Casimir inequalities for a spin-(1, ½, ½, 5/2) Heisenberg strip with four sites, one square and two pentagons per cell

Each cell n ∈ ℤ has spins aₙ, bₙ, cₙ and dₙ of lengths 1, ½, ½ and 5/2 (ħ = 1), and

H = Σₙ [2 (aₙ·bₙ + aₙ·dₙ + aₙ·aₙ₊₁ + cₙ·aₙ₊₁) − 3 bₙ·cₙ + 4 dₙ·cₙ₊₁].

Bound the ground-state energy per cell, e, in exact rationals by adding angular momenta.

Bounds and percentage ranges are rounded outwards (lower ends down, upper ends up), but a fraction's decimal after ≈ is rounded to the nearest. The gap and percentages come from the printed bounds.

Averaged over n, let x = ⟨aₙ·bₙ⟩, y = ⟨aₙ·dₙ⟩, z = ⟨aₙ·aₙ₊₁⟩, u = ⟨bₙ·cₙ⟩, v = ⟨cₙ·aₙ₊₁⟩ and w = ⟨dₙ·cₙ₊₁⟩, so that e = 2x + 2y + 2z − 3u + 2v + 4w. A block here is two groups of spins, with one coupling inside each and one between them. The pairs in a group of total length A add up to [A(A + 1) − Σs(s + 1)]/2, and groups of lengths A ≥ B have a scalar product in [−B(A + 1), AB]. A block's lowest level is a linear inequality on the means, and a linear program combines these.

Single bonds give x ≥ −1, y ≥ −7/2, z ≥ −2, u ≤ 1/4, v ≥ −1 and w ≥ −7/4, so e ≥ −2 − 7 − 4 − 3/4 − 2 − 7 = −91/4 = −22.75.

Blocks of three spins:
- a₁·(d₁ + a₂) ≥ −1×(7/2 + 1), so y + z ≥ −9/2 (the last optimum had −11/2).
- c₂·(d₁ + a₃) ≥ −½×(7/2 + 1), so v + w ≥ −9/4 (was −11/4).
Then e = 2x + 2(y + z) − 3u + 2(v + w) + 2w ≥ −2 − 9 − 3/4 − 9/2 − 7/2 = −79/4 = −19.75. An optimal point is x = −1, y = −3, z = −3/2, u = 1/4, v = −1/2, w = −7/4.

Blocks of four spins:
- a₁·(b₁ + d₁ + a₂) ≥ −1×(4 + 1), so x + y + z ≥ −5 (was −11/2).
Then e = 2(x + y + z) − 3u + 2(v + w) + 2w ≥ −10 − 3/4 − 9/2 − 7/2 = −75/4 = −18.75. An optimal point is x = −1/2, y = −7/2, z = −1, u = 1/4, v = −1/2, w = −7/4. Such blocks of five or six gain nothing in x, y, z, u, v and w alone.

All two-group blocks of up to six among nine consecutive spins (ordered a₁, b₁, c₁, d₁, a₂, …), with 32 unknowns, give e ≥ −17.6642 from 24 inequalities, a separate certificate that is not printed.

From above, take products of blocks in which two groups at full length are coupled to their least total spin. The projection theorem gives the moments, and a bond between blocks has their product. Periods of 1 and 2 cells were searched.
- Single spins, repeated every two cells: point a₁, b₂, c₂, d₂ up and b₁, c₁, d₁, a₂ down. Then x = −1/2, y = −5/2, z = −1, u = 1/4, v = 1/2 and w = −5/4, so e ≤ −51/4 = −12.75.
- Pairs, repeated every two cells: couple d₁ with c₂ to total spin 2, pointing down, so that ⟨d₁·c₂⟩ = −7/4, ⟨dᶻ₁⟩ = −7/3 and ⟨cᶻ₂⟩ = 1/3; likewise d₂ with c₃, pointing up; point a₁, b₂ up and b₁, a₂ down. Then x = −1/2, y = −7/3, z = −1, u = 1/6, v = 1/3 and w = −7/4, so e ≤ −29/2 = −14.5.
- Up to five spins, repeated every two cells: couple b₁ + d₁ (spin 3) with a₁ + c₂ (spin 3/2) to total spin 3/2, pointing up, so that ⟨a₁·b₁⟩ = −2/3, ⟨b₁·c₂⟩ = −1/3, ⟨a₁·d₁⟩ = −10/3, ⟨d₁·c₂⟩ = −5/3, ⟨bᶻ₁⟩ = 2/5, ⟨dᶻ₁⟩ = 2, ⟨aᶻ₁⟩ = −3/5 and ⟨cᶻ₂⟩ = −3/10; likewise b₂ + d₂ with a₂ + c₃, pointing down. Then x = −2/3, y = −10/3, z = −9/25, u = 3/25, v = 9/50 and w = −5/3, so e ≤ −1154/75 ≈ −15.3867.

Numerically, locally translation-invariant density matrices on 8 spins certify e ≥ −16.977 (2 s for the best cluster tried), and a matrix-product state of bond dimension 32 certifies e ≤ −16.609 (6 s). The gap between the rational bounds −17.6642 (from all two-group blocks) and −1154/75 is 2.28, about 14% of |e| ≈ 16.609. By the numerical bounds, the rational lower bound's own error is 30 to 47% of that gap.

The matrix-product state has x = −0.590, y = −3.195, z = −0.800, u = 0.204, v = 0.064 and w = −1.739 (uncertified). Its excess over −75/4 is the sum of each inequality's slack times its multiplier:

inequality | slack | multiplier | product
x + y + z ≥ −5 | 0.415 | 2 | 0.830
u ≤ 1/4 | 0.046 | 3 | 0.138
v + w ≥ −9/4 | 0.575 | 2 | 1.150
w ≥ −7/4 | 0.011 | 2 | 0.022

These products, from the rounded means, add up to 2.140.